Closed-form bounds for a C₂₂H₁₆ hydrocarbon with four hexagons in the Hubbard model

The molecule is C₂₂H₁₆, with the SMILES C=Cc1cc2cc3ccccc3cc2cc1-c1ccccc1. Its 22 carbons, numbered in that order, have one π orbital each, and the 25 bonds are 1–2–…–22, 3–16, 5–14, 7–12 and 17–22. The Hamiltonian is H = −t Σ hᵢⱼ + U Σ nᵢ↑nᵢ↓, where hᵢⱼ = Σσ (c†ᵢσ cⱼσ + h.c.) hops along a bond. Here t = 1 and U = 2, so energies are in units of t.

We bracket E₀, the lowest energy of this finite lattice model with 22 π electrons, from the bond graph and its spectrum. Working figures are rounded, while bounds come from interval arithmetic.

Bounds are rounded outwards (lower ones down, upper ones up), and working figures to the nearest. Gaps and percentages come from the printed bounds, and a percentage after “at least” is rounded down.

The graph is bipartite, with the 11 atoms 1, 3, 5, 7, 9, 11, 13, 15, 17, 19 and 21 on one sublattice and 11 on the other, so by Lieb's theorem the ground state has spin 0. Its adjacency matrix A has no zero eigenvalues, and the eigenvalues are ±x, where y = x² solves y¹¹ − 25y¹⁰ + 265y⁹ − … − 64 = 0. So x = 2.4746, 2.2342, 1.9631, 1.6432, 1.4544, 1.2481, 1.1458, 1, 0.8927, 0.6352 and 0.3804. Dropping the repulsion gives E₀ ≥ −2Σx ≥ −30.144.

Langer and Mattis's bound splits H − 11 by spin, into two copies of Tσ + 0.5Σsᵢ(nᵢσ − ½), where Tσ is one spin's hopping and sᵢ = 2nᵢ,−σ − 1 = ±1 is conserved. With s the diagonal matrix of those signs, each is at least −½tr√(A² + 0.25 − 0.5(As + sA)). Changing sign on one sublattice reverses only the last term, so by concavity it can be dropped:
E₀ ≥ 11 − tr√(A² + 0.25) ≈ 11 − 2(2.5246 + 2.2895 + 2.0258 + 1.7176 + 1.5379 + 1.3445 + 1.2501 + 1.1180 + 1.0232 + 0.8084 + 0.6283) = −21.5358, and the certified bound is E₀ ≥ −21.536.

Counting closed walks avoids the eigenvalues. From tr A² = 50, Jensen's inequality gives E₀ ≥ 11 − 22√(25/11 + 0.25) ≥ −23.943. The graph has 25 bonds, 35 two-bond paths, 49 three-bond paths, seven three-armed stars and four 6-cycles, so tr A⁴ = 2×25 + 4×35 = 190 and tr A⁶ = 2×25 + 12×35 + 6×49 + 12×7 + 12×4 = 896. The Gauss rule with these moments of y = x² has nodes at the roots of 140y² − 851y + 725, 1.0247 and 5.0539, with weights 15.1855 and 6.8145. It can only overestimate √(y + 0.25), whose fourth derivative is negative, so E₀ ≥ −21.839, which recovers 87% of the 2.407 that Jensen lost.

From above, the free determinant has double occupancy 1/4 on each atom, so E₀ ≤ 11 − 2Σx ≤ −19.143. A self-consistent unrestricted determinant reaches −19.152, with |n↑ − n↓| = 0.34 (1), 0.26 (6), 0.25 (4), 0.24 (2, 13), 0.19 (15), 0.16 (8, 11), 0.15 (3), 0.14 (16), 0.13 (9, 10), 0.11 (5, 14), 0.10 (7, 12), 0.06 (18, 20, 22), 0.05 (17) and 0.04 (19, 21) on the atoms in brackets.

The free determinant Φ can also be mixed with Σ(nᵢ↑ − ½)(nᵢ↓ − ½)Φ. Φ's bond orders pᵢⱼ = (sign A)ᵢⱼ are 0.902 (1–2), 0.420 (2–3), 0.682 (3–4), 0.492 (3–16), 0.544 (4–5), 0.606 (5–6), 0.475 (5–14), 0.603 (6–7), 0.537 (7–8), 0.485 (7–12), 0.736 (8–9), 0.587 (9–10), 0.736 (10–11), 0.537 (11–12), 0.602 (12–13), 0.608 (13–14), 0.540 (14–15), 0.695 (15–16), 0.383 (16–17), 0.614 (17–18), 0.678 (18–19) and 0.659 (19–20) up to symmetry. Before rounding, they have Σp⁴ = 4.108 over all pairs and Σp³ = 6.028 over bonds. By Wick's theorem the new state has norm² v = (22 + 2×4.108)/16 = 1.889, and lies (30.143 + 2×6.028)/(4v) = 5.585 above Φ. This two-state mixture has about −19.143 + 2.7925 − √(2.7925² + 4v), and gives E₀ ≤ −20.268.

With the two-state mixture, −21.536 ≤ E₀ ≤ −20.268, a gap of 6.3% of that state's binding energy from separate atoms. A matrix-product state of bond dimension 200 reaches −20.634, so at least 28% of that gap is on the upper side. The ground state is also a trial state at any other U′, with energy E₀ + (U′ − 2)D, where D = Σ⟨nᵢ↑nᵢ↓⟩. Langer and Mattis's bound is −27.559 at U′ = 0.5 and −16.276 at U′ = 4, so (−16.276 + 20.634)/2 ≤ D ≤ (−20.634 + 27.559)/1.5. The mean double occupancy D/22 therefore lies between 0.099 and 0.210.